Using the spin of an open shell in a 2-RDM bound: 3 electrons in 6 orbitals of BeN at 2.50 Å

BeN, with its nuclei 2.50 Å apart along z. We keep 3 electrons in 6 localized ROHF/cc-pVDZ orbitals of the doublet, and freeze the other 8. Filled in the mean field: 1 = s(Be). Half filled: 2 = py(N). Empty: 3 = py(Be), 4 = px(Be), 5 = pz(Be), 6 = pz(N).

H = Σ h_pq E_pq + ½ Σ (pq|rs)(E_pq E_rs − δ_qr E_ps), where E_pq = a_p†a_q + b_p†b_q, and a and b annihilate up and down electrons. Our bounds are for this finite model, defined by these rounded integrals, with h_pq = h_qp, (pq|rs) = (qp|rs) = (rs|pq) and all others zero. All energies are in millihartree.
h11 = −908, h22 = −978, h33 = −711, h44 = −713, h55 = −720, h66 = −946, h15 = −64, h16 = 79, h23 = −5, h56 = 58
(11|11) = 340, (11|22) = 234, (11|33) = 336, (11|44) = 336, (11|55) = 344, (11|66) = 256, (22|22) = 693, (22|33) = 197, (22|44) = 197, (22|55) = 219, (22|66) = 618, (33|33) = 365, (33|44) = 326, (33|55) = 332, (33|66) = 213, (44|44) = 364, (44|55) = 331, (44|66) = 216, (55|55) = 375, (55|66) = 238, (66|66) = 683
(12|12) = 4, (13|13) = 68, (14|14) = 67, (15|15) = 71, (16|16) = 43, (23|23) = 5, (24|24) = 1, (25|25) = 3, (26|26) = 34, (34|34) = 19, (35|35) = 20, (36|36) = 7, (45|45) = 20, (46|46) = 8, (56|56) = 7
(11|15) = 15, (11|16) = 25, (11|23) = 6, (11|56) = 4, (22|15) = 49, (22|16) = −109, (22|23) = −42, (22|56) = 22, (33|15) = 5, (33|16) = 40, (33|23) = 9, (33|56) = 2, (44|15) = 5, (44|16) = 39, (44|23) = 7, (44|56) = 2, (55|15) = −1, (55|16) = 30, (55|23) = 6, (66|15) = 50, (66|16) = −120, (66|23) = −35, (66|56) = 25
(12|13) = 6, (12|25) = 1, (12|26) = −9, (12|35) = 2, (12|36) = 2, (13|25) = 3, (13|26) = −1, (13|36) = 22, (14|46) = 21, (15|16) = −13, (15|56) = 15, (16|23) = 11, (16|56) = −5, (23|56) = −1, (24|34) = 1, (25|26) = 1, (25|35) = 2, (25|36) = 1, (26|35) = −2, (26|36) = −3

How cheaply can we narrow the window on the energy E of the lowest doublet, and how much comes from its spin alone? The variational 2-RDM (two-electron reduced density matrix) lower bound, or bootstrap, is a semidefinite program. Its unknowns are the one- and two-body moments (expectation values), and it minimizes ⟨H⟩ under conditions that the true state meets. The moments that it finds, the minimizer, need not be those of any state. They can be taken real, and averaged over spin rotations and the changes of orbitals' signs that leave H unchanged. For an open shell, averaging over rotations makes the program smaller but the bound weaker. We start with the sum rules ⟨N⟩ = 3, ⟨E_pq N⟩ = 3⟨E_pq⟩ and ⟨S²⟩ = ¾, and with ⟨O†O⟩ ≥ 0 for every O that removes two electrons (the P condition), adds two (Q) or moves one (G). Our plan from the start is to take the state with Sz = S in place of the average over rotations. In the first step we compare that with some cheap conditions, and then we set a target for the gap. At each later step we try further conditions, going on to larger ones, up to a limit, if none gains much. We shortlist them by their results, and from that list keep the cheapest that meets the target, or else the cheapest that gains at least nine tenths as much as the best.

For orbital 1, say, α1 = a1†a1, β1 = b1†b1, α1′ = 1 − α1, n1 = E11, q1 = n1 − 1, S1 is its spin, and s1 and d1 project on single and double occupation. A configuration lists the number of electrons in each orbital. The upper bound comes from a truncated configuration-interaction (CI) trial state, here CI in the configurations 210000, 010020, 012000, 010200, 010011, 101001, 110001, 010002, 110010, 201000, 021000 and 001002, at −2030.567. Its main configurations, with their weights rounded down, are 210000 89.9%, 010020 2.9%, 012000 2.2%, 010200 2.1%, 010011 1.0%, 101001 0.57%. We build several such states with the help of full CI, which is affordable here, and pick one with a small error. Full CI also guides the search, by showing how much is left to gain. Numbers are computed in floating point unless they are called proved. Proved bounds are rounded outwards. Unproved energies and gains can be off by 1 in their last digit, as we round them so that they add up. Working uses the printed numbers, an expectation value given without working uses the unrounded moments, and a 0 may be a small number rounded.

Step 1. P, Q and G give −2039.059, which leaves a gap of 8.492. We show a few of the moments, rounded, in units of 10⁻⁴. We mostly pick ones that differ a lot from the trial state's, or that a test below depends on.
moment | meaning | trial state | minimizer
n6 | electrons in pz(N) | 253 | 2173
q2 | excess electrons in py(N) | −63 | −1767
n3n6 | electrons in py(Be) times electrons in pz(N) | 61 | 692
S1·S2 | spin correlation of s(Be) and py(N) | −25 | 33
S2·S5 | spin correlation of py(N) and pz(Be) | −27 | 105
E61 | an electron from s(Be) to pz(N) | −178 | −1086
E63² | a pair from py(Be) to pz(N) | 160 | 354
Against the trial state, the minimizer changes the terms of H that move no electrons by +27.05. Among the others, it saves most on moving an electron from s(Be) to pz(N) (−22.91).

In this step we search separately for inequalities that involve the total spin, and reserve up to two numbered tests for them, even if other kinds of test promise more. To find the other numbered tests, we scan thousands of simple inequalities and equations at the minimizer, and pick a few that it breaks, favouring short ones with a large estimated gain.

(1) While py(N) holds one electron, the other orbitals have spin 0 or 1, to make ½ in all. Then S2·S = ½(S² + S2² − (S − S2)²) is ¾ or −¼. So S2·S ≤ ¾ s2.
⟨S2·S⟩ = ⟨¾ s2 + S1·S2 + S2·S3 + S2·S4 + S2·S5 + S2·S6⟩ = ¾(8229) + 33 + (−26) + 41 + 105 + 17 ≈ 6342
⟨¾ s2 − S2·S⟩ = ¾(8229) − 6342 ≈ −170, which is impossible. The trial state gives 55. Mixing in 170/225 ≈ 76% of the trial state would repair it, so alone it can close at most that much of the gap.

(2) Let T = S2 + S3, the spin of py(N) and py(Be), and R = S − T. They must couple to spin ½, so T·S = ½(S² + T² − R²) is 0 if T² = 0, and otherwise has these ranges: T² = ¾, −¼ to ¾; T² = 2, −½ to 1. So T² − T·S ≥ 0.
⟨T·R⟩ = ⟨S1·S2 + S2·S4 + S2·S5 + S2·S6 + S1·S3 + S3·S4 + S3·S5 + S3·S6⟩ = 33 + 41 + 105 + 17 + 1 + 0 + (−1) + 28 = 224
With T·S = T² + T·R, ⟨T² − T·S⟩ = ⟨−T·R⟩ = −224, which is impossible. The trial state gives 56. So alone it can close at most 224/280 ≈ 80% of the gap.

(3) An orbital that is empty or doubly occupied acts as a spin ½ (Anderson's pseudospin), which adding a pair flips. W = ¼[(n3 − 1)(n6 − 1) + (E36² + E63²)] is a product of the pseudospins of py(Be) and pz(N). It is ¼ or −¾ if neither is singly occupied, and otherwise 0. So W ≤ ¼(1 − s6).
⟨¼(1 − s6) − W⟩ = ⟨¼ n3 + ½ d6 − ¼ n3n6 − ½ E63²⟩ = ¼(666) + ½(196) − ¼(692) − ½(354) = −85.5, which is impossible. The trial state gives 53.

Erdahl's T1 condition is ⟨O†O + OO†⟩ ≥ 0 for any sum O of products of three annihilators. The three-body terms cancel. T2 is like T1, but for products of a creator followed by two annihilators. T2′ extends T2 by letting each of its two squares add its own single annihilators, on any of the same orbitals, to O. Braces limit O to some orbitals. Three sets in braces give the orbitals for each of O's three factors. We can ask that a few orbitals have a positive reduced density matrix, with only the electron numbers and spins that the other orbitals can complete. Its higher moments are new unknowns, shared with any other condition on those orbitals.
A condition's cost is its number of Lagrange multipliers: one for an equation or inequality, and r(r + 1)/2 for each spin block with r rows, which makes 2034 for P, Q and G. Its least eigenvalue is that of its matrix at the current minimizer, in the moments' units, with a row for each distinct product of operators. Its gain is the rise in the bound when we add it and solve again. A density matrix has a row for each allowed state. Higher moments are chosen to make the least eigenvalue as large as possible, even where kept conditions share them.
Instead of averaging over rotations, we can take the member |ψ⟩ of the multiplet with Sz = S. Its up and down moments are then separate unknowns, the sum rules say that N↑ − 2, N↓ − 1 and S₊ = Σ a_p†b_p annihilate it, and each block has one change in Sz instead of one spin.
To search for good orbitals for a type of condition, we estimate the gains of many choices, solve with up to three of the most promising, and list the best. Other candidates may just take the orbitals of a numbered test. In all we solve with 12 conditions, and list 8.
condition | cost | least eigenvalue | gain
(1) alone | 1 | – | 0.224
(2) alone | 1 | – | 0.303
(2) for every choice of orbitals | 15 | – | 0.343
(3) for every choice of orbitals | 30 | – | 0.298
density matrices of {1,2,6}, {1,3,6} and {1,5,6} | 210 | −43 | 5.595
T1 on {1,2,3,4} | 220 | 390 | 0.000
T2′ on {1,5,6}†{1,6}{3,5} | 606 | −105 | 0.653
P, Q and G for Sz = S | 5772 | – | 5.813
Taking Sz = S gains most in this table, but we put a low cap on the others' cost. Adding all of T1 instead would gain 1.043 at a cost of 2695. As planned, we take Sz = S from now on, and the gap falls to 2.679. We set a target of 0.4.

Step 2.
moment | meaning | trial state | minimizer
q2 | excess electrons in py(N) | −63 | −790
α2 − β2 | spin density of py(N) | 9854 | 9052
α6 − β6 | spin density of pz(N) | 29 | 536
S2·S3 | spin correlation of py(N) and py(Be) | 0 | −42
E61 | an electron from s(Be) to pz(N) | −178 | −642

The negative eigenvalues of the whole T1 matrix, over spin orbitals, add up to −213 in those units, with most weight on products of the orbitals 266 (54%), 113 (23%), 256 (8%) and 126 (6%). Those of T2 add up to −4484, led by 6†13 (6%), 1†26 (5%), 3†23 (3%) and 3†13 (3%).

(4) In a doublet, the spins of s(Be) and pz(N) are correlated equally along every axis, since 3 S1z S6z − S1·S6 has spin 2, which can't couple ½ to ½.
⟨3 S1z S6z − S1·S6⟩ = ⟨−½ α1′α6 + ½ β1′α6 + ½ α1′β6 + a1†b6†b1a6 − ½ β1′β6⟩ = −½(479) + ½(296) + ½(132) + 113 − ½(278) = −51.5, which is impossible.

(5) X = α2 + α3 − β3 takes integer values, so X(X − 1) ≥ 0.
⟨½X(X − 1)⟩ = ⟨β3 + α2α3 − α2β3 − α3β3⟩ = 239 + 98 − 185 − 226 = −74, which is impossible. The trial state gives 5.9.

Spin-resolved P, Q and G count only the part of O|ψ⟩ whose spin equals its Sz = M ≥ 0. With O′ = [S₊, O] and O″ = [S₊, O′], its squared norm is ⟨O†O⟩ − ⟨O′†O′⟩/(2M + 2) + ⟨O″†O″⟩/(2(2M + 2)(2M + 3)). The quadrupole sum rules say that all two-body operators of spin 2 have zero expectation in a doublet.
We solve with 15 conditions, and list 11.
condition | cost | least eigenvalue | gain
(5) alone | 1 | – | 0.141
(5) for every choice of orbitals | 30 | – | 0.146
T1 on {1,2,6} | 92 | −90 | 0.344
density matrix of {1,2,6} | 100 | – | 1.664
quadrupole sum rules | 120 | – | 0.559
T1 on {2}{1,6}{1,5,6} | 144 | −132 | 0.785
T2′ on {3,5}†{2}{3,5} | 362 | −74 | 0.163
T2 on {3,5,6}†{2}{3,5} | 384 | −74 | 0.189
spin-resolved P | 786 | 0 | 0.000
spin-resolved Q | 786 | 54 | 0.000
spin-resolved G | 3294 | −48 | 0.435
We keep the density matrix of {1,2,6}, and the gap falls to 1.015.

Step 3.
moment | meaning | trial state | minimizer
q2 | excess electrons in py(N) | −63 | −670
s2 | py(N) singly occupied | 9927 | 9320
α2 − β2 | spin density of py(N) | 9854 | 9233
α6 − β6 | spin density of pz(N) | 29 | 450
E61 | an electron from s(Be) to pz(N) | −178 | −364

The negative eigenvalues of T1 add up to −58, led by 266 (50%), 113 (23%), 256 (12%) and 126 (7%). Those of T2 add up to −2090, led by 6†13 (5%), 3†13 (5%), 3†23 (4%) and 5†13 (4%).

(6) In a doublet, the spins of s(Be) and py(N) are correlated equally along every axis, since S1·S2 − 3 S1z S2z has spin 2, which can't couple ½ to ½.
⟨S1·S2 − 3 S1z S2z⟩ = ⟨½ α1′α2 − ½ β1′α2 − ½ α1′β2 − a1†b2†b1a2 + ½ β1′β2⟩ = ½(740) − ½(760) − ½(7) − 20 + ½(48) = −9.5, which is impossible.

We solve with 13 conditions, and list 9.
condition | cost | least eigenvalue | gain
T1 on {1,2,3} | 92 | 33 | 0.000
density matrix of {1,5,6} | 100 | – | 0.227
quadrupole sum rules | 120 | – | 0.195
T1 on {2}{1,6}{1,5,6} | 144 | −32 | 0.110
T2 on {1,5,6}†{2}{1,6} | 384 | −24 | 0.143
T2′ on {3,6}†{3}{1,2} | 440 | −33 | 0.053
spin-resolved Q | 786 | 61 | 0.000
spin-resolved P | 786 | 0 | 0.000
spin-resolved G | 3294 | −12 | 0.114
We keep the density matrix of {1,5,6}, and the gap falls to 0.788.

Step 4.
moment | meaning | trial state | minimizer
q2 | excess electrons in py(N) | −63 | −486
α2 − β2 | spin density of py(N) | 9854 | 9418
α6 − β6 | spin density of pz(N) | 29 | 330
S2·S4 | spin correlation of py(N) and px(Be) | 0 | 5
E61 | an electron from s(Be) to pz(N) | −178 | −311
Against the trial state, the minimizer changes the terms of H that move no electrons by +4.60. Among the others, it saves most on moving an electron from s(Be) to pz(N) (−2.10), then an electron from pz(Be) to pz(N) (−1.88), then two electrons from s(Be) and py(N) to py(Be) and pz(N) (−0.71).

The negative eigenvalues of T1 add up to −31, led by 266 (55%), 113 (13%), 256 (13%) and 126 (11%). Those of T2 add up to −1405, led by 6†13 (6%), 3†13 (5%), 3†23 (5%) and 5†13 (4%).

(7) X = α2 + β4 − α4 takes integer values, so X(X − 1) ≥ 0.
⟨½X(X − 1)⟩ = ⟨α4 − α2α4 + α2β4 − α4β4⟩ = 219 − 209 + 189 − 216 = −17, which is impossible. The trial state gives 0.

We solve with 31 conditions, and list 12. From a long list like this one we also drop some at random, but never the best of all.
condition | cost | least eigenvalue | gain
(7) alone | 1 | – | 0.025
density matrix of {2,4} | 21 | – | 0.025
density matrix of {2,3,4} | 100 | – | 0.058
quadrupole sum rules | 120 | – | 0.129
density matrices of {1,2,3}, {2,3,4}, {2,3,5} and {2,3,6} | 400 | – | 0.236
spin-resolved Q | 786 | 56 | 0.000
spin-resolved P | 786 | 0 | 0.000
T2 on {1,6}†{3,6}{1,3,5} | 1166 | −29 | 0.153
T2 on {3,5,6}†{2,3}{1,3,6} | 2592 | −23 | 0.137
T1 on {1,2,3,5,6} | 2660 | −26 | 0.095
spin-resolved G | 3294 | −8.0 | 0.088
T2 on {1,5,6}†{2,3}{1,5,6} | 3312 | −51 | 0.655
We keep T2 on {1,5,6}†{2,3}{1,5,6}, and the gap falls to 0.133.

That meets the target. All three spin-resolved conditions and the quadrupole sum rules, in place of our additions, would leave 1.793. Leaving out each addition in turn would lose 0.172, 0.031 and 0.655. So the density matrix of {1,5,6}, the costliest that the target can spare, could now be dropped, which would save 100 and leave a gap of 0.164. For comparison, P, Q and G for Sz = S would leave 1.695 with all of T1 at a cost of 8610, or 0.096 with all of T2′ at a cost of 109632.

For the conditions that we kept, the Lagrange multipliers write H as a constant plus terms with nonnegative expectation values (a sum-of-squares certificate, too long to print). Rounding them and the trial state, checking in exact arithmetic and rounding the result outwards proves −2030.700 ≤ E ≤ −2030.566.
Evaluating the certificate in the trial state shows where the remaining gap is, rounded so as to add up: 0.048 in P, 0.020 in G, 0.003 in the density matrix of {1,2,6}, 0.024 in the density matrix of {1,5,6} and 0.038 in T2 on {1,5,6}†{2,3}{1,5,6}. The other condition has under 0.001. Full CI gives −2030.663, so 0.096 of the gap is the trial state's own error.